Proving the ground-state spin of a ligand-centred triangle of three spin-1 ions, with an extra electron as the crystal field varies

The cluster has eight orbitals and 11 electrons, with model parameters in eV:
- ions A, B and C: orbitals d₁ and d₂ at ε = −4.4; U = 4, J = 0.8
- ligand L: orbitals x and y at ε = −8; U = 4, J = 0.8
Each atom has Σ εᵢnᵢ + U Σ nᵢ↑nᵢ↓, plus Kanamori's (U − 5J/2)nᵢnⱼ − 2J Sᵢ·Sⱼ + J(c†ᵢ↑c†ᵢ↓cⱼ↓cⱼ↑ + h.c.) for each pair of its orbitals. The hopping −t Σσ (c†ᵢσ cⱼσ + h.c.) has t = 1 for A(d₁)–L(x); t = −0.5 for B(d₁)–L(x) and C(d₁)–L(x); t = 0.87 for B(d₁)–L(y); t = −0.87 for C(d₁)–L(y).

Let H(λ) be this Hamiltonian with λ eV added to the levels of A(d₂), B(d₂) and C(d₂). E(S) is the finite model's lowest energy with 11 electrons and total spin S. Which spin is lowest at each point of 1.5 ≤ λ ≤ 4?

Lower bounds are rounded down, intervals where the spin is proved are rounded inwards, and those that contain a crossing outwards. Percentages come from the printed intervals.

Values on a grid prove nothing in between, but each E is a minimum of functions linear in λ, and so is concave. It therefore lies above the chord through any two lower bounds, between their points, and below the straight line ⟨H(λ)⟩ of any one trial state, whose slope is that state's occupation of the raised orbitals. The lower bounds below come from verified Cholesky factorizations (the numbers of multiplets are 1008 for S = 1/2, 504 for S = 3/2 and 56 for S = 5/2; 1.8 s in all), and the lines from the lowest state at each point, rounded upwards.

λ | E(1/2) ≥ | line above E(1/2) | E(3/2) ≥ | line above E(3/2) | E(5/2) ≥ | line above E(5/2)
1.5 | −32.0785 | −36.5784 + 3.0001λ | −32.1572 | −36.6571 + 3.0001λ | −32.2257 | −36.7256 + 3.0001λ
2.5 | −29.0785 | −36.5784 + 3.0001λ | −29.1572 | −36.6571 + 3.0001λ | −29.2257 | −36.7256 + 3.0001λ
2.8 | −28.2413 | −33.9721 + 2.0468λ | −28.3053 | −34.0368 + 2.0471λ | −28.3257 | −36.7256 + 3.0001λ
2.88 | −28.1532 | −31.2907 + 1.0895λ | −28.1416 | −34.0285 + 2.0441λ | −28.0857 | −36.7256 + 3.0001λ
4 | −26.9639 | −31.1359 + 1.0431λ | −25.8673 | −33.9528 + 2.0214λ | −24.7257 | −36.7256 + 3.0001λ

The lines above E(1/2) from λ = 2.88 and 4 meet at λ ≈ 3.3362, at a height of −27.6559. The nearest rival chord, under E(3/2), is at −27.2152 there and clears both ends too, so S = 1/2 on that whole interval. Between λ = 2.8 and 2.88, the chord under E(3/2) minus the line −36.7256 + 3.0001λ above E(5/2) goes from 0.02002 to −0.056288, which gives S = 5/2 from 2.8 up to 2.82098. Between λ = 2.88 and 2.8, the chord under E(3/2) minus the line −31.2907 + 1.0895λ above E(1/2) goes from 0.01134 to −0.0652, which gives S = 1/2 from 2.88 down to 2.86815. The points were chosen one at a time, each near the middle of a long stretch that was still open. Using every interval's chords and the lines from its two ends, they decide this much:

point added | proved | share of the range left open
1.5 and 4 | S = 5/2 on (1.5, 1.64); S = 1/2 on (3.26, 4) | 65%
2.5 | S = 5/2 on (1.5, 2.58); S = 1/2 on (3.05, 4) | 19%
2.8 | S = 5/2 on (1.5, 2.82); S = 3/2 on (2.822, 2.864); S = 1/2 on (2.892, 4) | 1.2%
2.88 | S = 5/2 on (1.5, 2.82098); S = 3/2 on (2.82164, 2.86758); S = 1/2 on (2.86815, 4) | 0.049%

The sextet and the quartet cross somewhere in 2.82098 ≤ λ ≤ 2.82164. At λ = 2.8 their lines' slopes are 3.0001 and 2.0471, so raising λ favours the quartet. The quartet and the doublet cross somewhere in 2.86758 ≤ λ ≤ 2.86815. At λ = 2.88 their lines' slopes are 2.0441 and 1.0895, so raising λ favours the doublet.